H₂⁺ in a hard spheroid

Let r₁ and r₂ be the distances from z = −0.5 and z = 0.5 on the axis. An electron is kept to r₁ + r₂ < 1.5, with ψ = 0 on the boundary and H = −½∇² − 1/r₁ − 1/r₂, in atomic units. Enclose E, the lowest level with L_z = 2, in the 3D continuum.

Bounds are rounded outwards (lower ones down, upper ones up), as are the least and greatest ratios before they are added. Gaps come from the printed numbers.

Removing the wall and merging the charges gives E ≥ −2/9.

With ξ, η = (r₁ ± r₂) and ψ = (x + iy)² f(ξ)g(η), 2r₁r₂(H − ε)ψ/ψ = α(ξ) + β(η), where
  αf = (1 − ξ²)f″ − 6ξf′ − (½εξ² + 2ξ)f,
  βg = (η² − 1)g″ + 6ηg′ + ½εη²g.
For positive f and g that vanish at the wall, min α + min β ≥ 0 proves E ≥ ε, and max α + max β ≤ 0 proves E ≤ ε, since (H − ε)ψ/ψ then has one sign (Barta). Put ξ = 1 + ½t in f and η = 1 − 2t in g, with derivatives in t from now on. When a quotient's numerator and denominator are expanded in t^j(1 − t)^(n − j), it is a weighted mean of the ratios of their coefficients.

At ε = 42:
  αf = −(4t + t²)f″ − (12 + 6t)f′ − (23 + 22t + 5.25t²)f, and a finite α needs f″(1) = −(18/5)f′(1),
  f = (1 − t)(18 − 17t + 4t²) = 18 − 35t + 21t² − 4t³,
  α = (6 − 47t + 91.5t² + 1.25t³ − 21t⁴)/(18 − 17t + 4t²),
  with ratios 6/18 ≈ 0.333, −23/55 ≈ −0.418, −13.5/61 ≈ −0.221, 67.25/29 ≈ 2.319, 30.75/5 ≈ 6.150.
  βg = −(t − t²)g″ − (3 − 6t)g′ + (21 − 84t + 84t²)g,
  g = 1 + 6t + 3t² − 11t³ − 5t⁴ + 4t⁵ + 6t⁶ − 3t⁷,
  β = (3 + 54t − 150t² − 123t³ + 751t⁴ − 508t⁵ − 45t⁶ − 483t⁷ + 756t⁸ − 252t⁹)/(1 + 6t + 3t² − 11t³ − 5t⁴ + 4t⁵ + 6t⁶ − 3t⁷),
  with ratios 3/1 ≈ 3.000, 81/15 ≈ 5.400, 390/87 ≈ 4.483, 591/262 ≈ 2.256, 265/454 ≈ 0.584, 310/465 ≈ 0.667, 999/277 ≈ 3.606, 469/91 ≈ 5.154, 49/15 ≈ 3.267, 3/1 ≈ 3.000.
Since −0.42 + 0.58 > 0, E ≥ 42.

At ε = 50:
  αf = −(4t + t²)f″ − (12 + 6t)f′ − (27 + 26t + 6.25t²)f,
  f = (1 − t)(17 − 12t − 4t² + 5t³ − t⁴) = 17 − 29t + 8t² + 9t³ − 6t⁴ + t⁵,
  α = (−111 + 148t − 72.25t² + 18t³ − 28t⁴ − 5.25t⁵ + 6.25t⁶)/(17 − 12t − 4t² + 5t³ − t⁴),
  with ratios −111/17 ≈ −6.529, −518/90 ≈ −5.756, −997.25/191 ≈ −5.221, −1011/209 ≈ −4.837, −592.5/125 ≈ −4.740, −222.25/39 ≈ −5.699, −44.25/5 ≈ −8.850.
  βg = −(t − t²)g″ − (3 − 6t)g′ + (25 − 100t + 100t²)g,
  g = 1 + 7t + 12t² − 19t³ − 38t⁴ + 57t⁵ − 19t⁶,
  β = (4 + 21t + 153t² − 519t³ − 1213t⁴ + 7087t⁵ − 11229t⁶ + 7600t⁷ − 1900t⁸)/(1 + 7t + 12t² − 19t³ − 38t⁴ + 57t⁵ − 19t⁶),
  with ratios 4/1 ≈ 4.000, 53/15 ≈ 3.533, 412/89 ≈ 4.629, 1064/256 ≈ 4.156, −498/362 ≈ −1.376, 1064/256 ≈ 4.156, 412/89 ≈ 4.629, 53/15 ≈ 3.533, 4/1 ≈ 4.000.
Since −4.74 + 4.63 < 0, E ≤ 50.

Polynomials fitted to flatten α and β do better, and are checked exactly. Numerical solutions guide the fits and each ε. The ranges are taken at ε ≈ E, and gaps are relative to the rise 46.4 above the free level for charge 2.
degree | range of α | range of β | lower | upper | relative gap | seconds
2 | 31 | 7.1 | 32 | 94 | 1.3 | 0.1
3 | 1.6 | 7.1 | 41 | 66 | 0.54 | 0.2
4 | 0.76 | 1.1 | 44.9 | 48.0 | 0.067 | 0.1
6 | 0.0053 | 0.098 | 46.06 | 46.22 | 0.0034 | 0.09
8 | 2.2e-5 | 0.0053 | 46.1334 | 46.1414 | 1.7e-4 | 0.2
11 | 2.3e-9 | 2.0e-4 | 46.13713 | 46.13743 | 6.5e-6 | 0.2
15 | 1.4e-13 | 1.2e-7 | 46.13728094 | 46.13728112 | 3.9e-9 | 0.2
20 | 1.4e-13 | 3.1e-13 | 46.1372810307170 | 46.1372810307211 | 8.8e-14 | 0.4
α and β approach the separation constants −2.576 and 2.576 (uncertified).

Varying the wall's ξ:
wall's ξ | lower | upper
1.35 | 70.354681 | 70.354687
1.5 | 46.137280 | 46.137282
1.7 | 30.134532 | 30.134533
1.9 | 21.437404 | 21.437405